Handy–Bessis bounds for the double well 0.1x⁴ − x²

A particle on the whole line has H = p² + V, with V = 0.1x⁴ − x² and ħ = 2m = 1. V has local minima of −2.50 at x ≈ ±2.24; a local maximum of 0 at x = 0. Bound the lowest level, E₀.

Bounds, including derived ones, are rounded outwards (lower ones down, upper ones up). Widths come from the printed numbers.

The lowest state has no node, so μₜ = ∫xᵗψ dx are the moments of a positive measure. For a test function h, (H − E)h = R with
  R = −h″ + (0.1x⁴ − x² − E)h.
At E = E₀, ∫Rψ dx = 0. Taking h = xᵗ for even t gives
  0.1μₜ₊₄ − μₜ₊₂ − Eμₜ − t(t − 1)μₜ₋₂ = 0
With μ₀ = 1, in terms of E and μ₂,
  μ₄ = 10E + 10μ₂
  μ₆ = 20 + 100E + 100μ₂ + 10Eμ₂
  μ₈ = 200 + 1000E + 100E² + 1120μ₂ + 200Eμ₂
  μ₁₀ = 2000 + 13200E + 2000E² + 14200μ₂ + 3000Eμ₂ + 100E²μ₂
  μ₁₂ = 31200 + 190000E + 30000E² + 1000E³ + 198000μ₂ + 46800Eμ₂ + 3000E²μ₂

Their Hankel matrix must be positive. For instance,
  μ₄ − μ₂² = 10E + 10μ₂ − μ₂² ≥ 0
  μ₂μ₆ − μ₄² = −100E² + 20μ₂ − 100Eμ₂ + 10Eμ₂² ≥ 0
Where that fails, some h has R > 0, which the integral above forbids at E₀. At E = −1.8,
  h = x¹⁰ + 1000x⁸ − 500000x⁴ + 4700000x² + 6000000
  h″ = 90x⁸ + 56000x⁶ − 6000000x² + 9400000
  R = 0.1x¹⁴ + 99x¹² − 998.2x¹⁰ − 48290x⁸ + 914000x⁶ − 5000000x⁴ + 8460000x² + 1400000
R is positive, with minimum 6.5×10⁵ at x ≈ ±2.08. As h > 0 too, the local energy E + R/h exceeds E, and E₀ > −1.8 (Barta).
At E = −0.8,
  h = x¹⁰ − 1400x⁶ + 28000x⁴ − 136000x² − 200000
  h″ = 90x⁸ − 42000x⁴ + 336000x² − 272000
  R = 0.1x¹⁴ − x¹² − 139.2x¹⁰ + 4110x⁸ − 42720x⁶ + 180400x⁴ − 244800x² + 112000
R is positive, with minimum 8800 at x ≈ ±0.988. Here h changes sign at x ≈ ±3.35. Kept only where h < 0, so that hR < 0, the test function is a trial state of energy below E, so E₀ < −0.8.
The table has the best bounds found as more moments are used, each with an exactly checked h. Diagonalization guides the search for E. The interval's width is relative to the first excitation energy, E₁ − E₀ ≈ 0.112.

moments up to | largest parity block | E₀ | width | seconds
x⁴ | 2 | ≥ −2.508 | — | 0.02
x⁶ | 2 | ≥ −2.508 | — | 0.02
x⁸ | 3 | ≥ −2.408 | — | 0.03
x¹⁰ | 3 | [−1.652, 0.225] | 17 | 0.05
x¹² | 4 | [−1.652, −0.879] | 6.9 | 0.05
x¹⁴ | 4 | [−1.606, −0.934] | 6.0 | 0.05
x¹⁶ | 5 | [−1.345, −0.934] | 3.7 | 0.04
x²⁰ | 6 | [−1.300, −1.234] | 0.59 | 0.04
x²⁴ | 7 | [−1.280, −1.2624] | 0.16 | 0.04
x²⁸ | 8 | [−1.2668, −1.2637] | 0.028 | 0.08
x³² | 9 | [−1.26558, −1.26499] | 0.0053 | 0.08
x⁴⁰ | 11 | [−1.265507, −1.2654906] | 1.5×10⁻⁴ | 0.1

Any positive factor may multiply both the measure and the test function, which changes the recursion. With moments up to x²⁰, and factors scaled to the diagonalized state's size:

factor | E₀ | width
exp(−0.03x²) | [−1.305, −1.239] | 0.59
exp(−0.07x²) | [−1.304, −1.253] | 0.46
exp(−0.2x²) | [−1.271, −1.256] | 0.13

With the factor exp(−0.2x²),
  R = −h″ + 0.8xh′ + (0.1x⁴ − 1.16x² + 0.4 − E)h
  0.1μₜ₊₄ − 1.16μₜ₊₂ + [0.4(2t + 1) − E]μₜ − t(t − 1)μₜ₋₂ = 0
At E = −1.277,
  h = x¹⁴ − 70x¹² + 1770x¹⁰ − 17000x⁸ + 6000x⁶ + 392000x⁴ + 2900000x² + 3470000
  h′ = 14x¹³ − 840x¹¹ + 17700x⁹ − 136000x⁷ + 36000x⁵ + 1568000x³ + 5800000x
  h″ = 182x¹² − 9240x¹⁰ + 159300x⁸ − 952000x⁶ + 180000x⁴ + 4704000x² + 5800000
  R = 0.1x¹⁸ − 8.16x¹⁶ + 271.077x¹⁴ − 4724.59x¹² + 46688.29x¹⁰ − 264369x⁸ + 826142x⁶ − 1285216x⁴ + 774100x² + 19190
R is positive, with minimum 19000 at x = 0. Also h > 0, so E₀ > −1.277.
At E = −1.24,
  h = x¹² − 38x¹⁰ + 400x⁸ + 600x⁶ − 14700x⁴ − 100000x² − 120000
  h′ = 12x¹¹ − 380x⁹ + 3200x⁷ + 3600x⁵ − 58800x³ − 200000x
  h″ = 132x¹⁰ − 3420x⁸ + 22400x⁶ + 18000x⁴ − 176400x² − 200000
  R = 0.1x¹⁶ − 4.96x¹⁴ + 95.32x¹² − 902.32x¹⁰ + 4470x⁸ − 11484x⁶ + 14852x⁴ − 8400x² + 3200
R is positive, with minimum 1500 at x ≈ ±0.729. Here h changes sign at x ≈ ±3.94, so E₀ < −1.24.

moments up to | E₀ with this factor | width | seconds
x⁴ | ≥ −2.968 | — | 0.03
x⁶ | [−1.892, 0.510] | 21 | 0.03
x⁸ | [−1.892, −0.555] | 12 | 0.04
x¹⁰ | [−1.892, −0.830] | 9.5 | 0.03
x¹² | [−1.359, −0.833] | 4.7 | 0.04
x¹⁴ | [−1.345, −1.142] | 1.8 | 0.05
x¹⁶ | [−1.345, −1.248] | 0.87 | 0.04
x²⁰ | [−1.271, −1.256] | 0.13 | 0.06
x²⁴ | [−1.26596, −1.2646] | 0.012 | 0.06
x²⁸ | [−1.26578, −1.265446] | 0.0030 | 0.07
x³² | [−1.265506, −1.265470] | 3.2×10⁻⁴ | 0.09
x⁴⁰ | [−1.2654934, −1.26549269] | 6.3×10⁻⁶ | 0.1

E₀ is concave in the coefficient of x⁴ in V, with slope ⟨x⁴⟩. The same method gives E₀ ≥ −1.28725339 at 0.099 and E₀ ≥ −1.2442535 at 0.101. The chords to E₀ ≤ −1.26549269 at 0.1 put ⟨x⁴⟩ in [21.23, 21.77], and diagonalization gives 21.50.

Let E* be the lowest level for odd states. With test functions x exp(−0.2x²) h,
  R = −h″ + (0.8x − 2x⁻¹)h′ + (0.1x⁴ − 1.16x² + 1.2 − E)h
  0.1μₜ₊₄ − 1.16μₜ₊₂ + [0.4(2t + 3) − E]μₜ − t(t + 1)μₜ₋₂ = 0
  μ₄ = −12 + 10E + 11.6μ₂
  μ₆ = −79.2 + 116E + 106.56μ₂ + 10Eμ₂
  μ₈ = −390.72 + 785.6E + 100E² + 925.696μ₂ + 232Eμ₂
At E = −1.2,
  h = x¹² − 100x¹⁰ + 4000x⁸ − 60000x⁶ + 200000x⁴ + 1400000x² + 4140000
  h′ = 12x¹¹ − 1000x⁹ + 32000x⁷ − 360000x⁵ + 800000x³ + 2800000x
  h″ = 132x¹⁰ − 9000x⁸ + 224000x⁶ − 1800000x⁴ + 2400000x² + 2800000
  R = 0.1x¹⁶ − 11.16x¹⁴ + 528x¹² − 11836x¹⁰ + 135800x⁸ − 812000x⁶ + 2430000x⁴ − 3202400x² + 1536000
R is positive, with minimum 28000 at x ≈ ±2.37. Also h > 0, so E* > −1.2.
At E = −1.1,
  h = x¹⁰ − 50x⁸ + 775x⁶ − 2200x⁴ − 21400x² − 55000
  h′ = 10x⁹ − 400x⁷ + 4650x⁵ − 8800x³ − 42800x
  h″ = 90x⁸ − 2800x⁶ + 23250x⁴ − 26400x² − 42800
  R = 0.1x¹⁴ − 6.16x¹² + 145.8x¹⁰ − 1664x⁸ + 9514.5x⁶ − 25326x⁴ + 24340x² + 1900
R is positive, with minimum 250 at x ≈ ±1.72. Here h changes sign at x ≈ ±4.16, so E* < −1.1.
Moments up to x⁴⁰ put E* in [−1.15305930, −1.15305899], and E* − E₀ in [0.11243339, 0.11243441].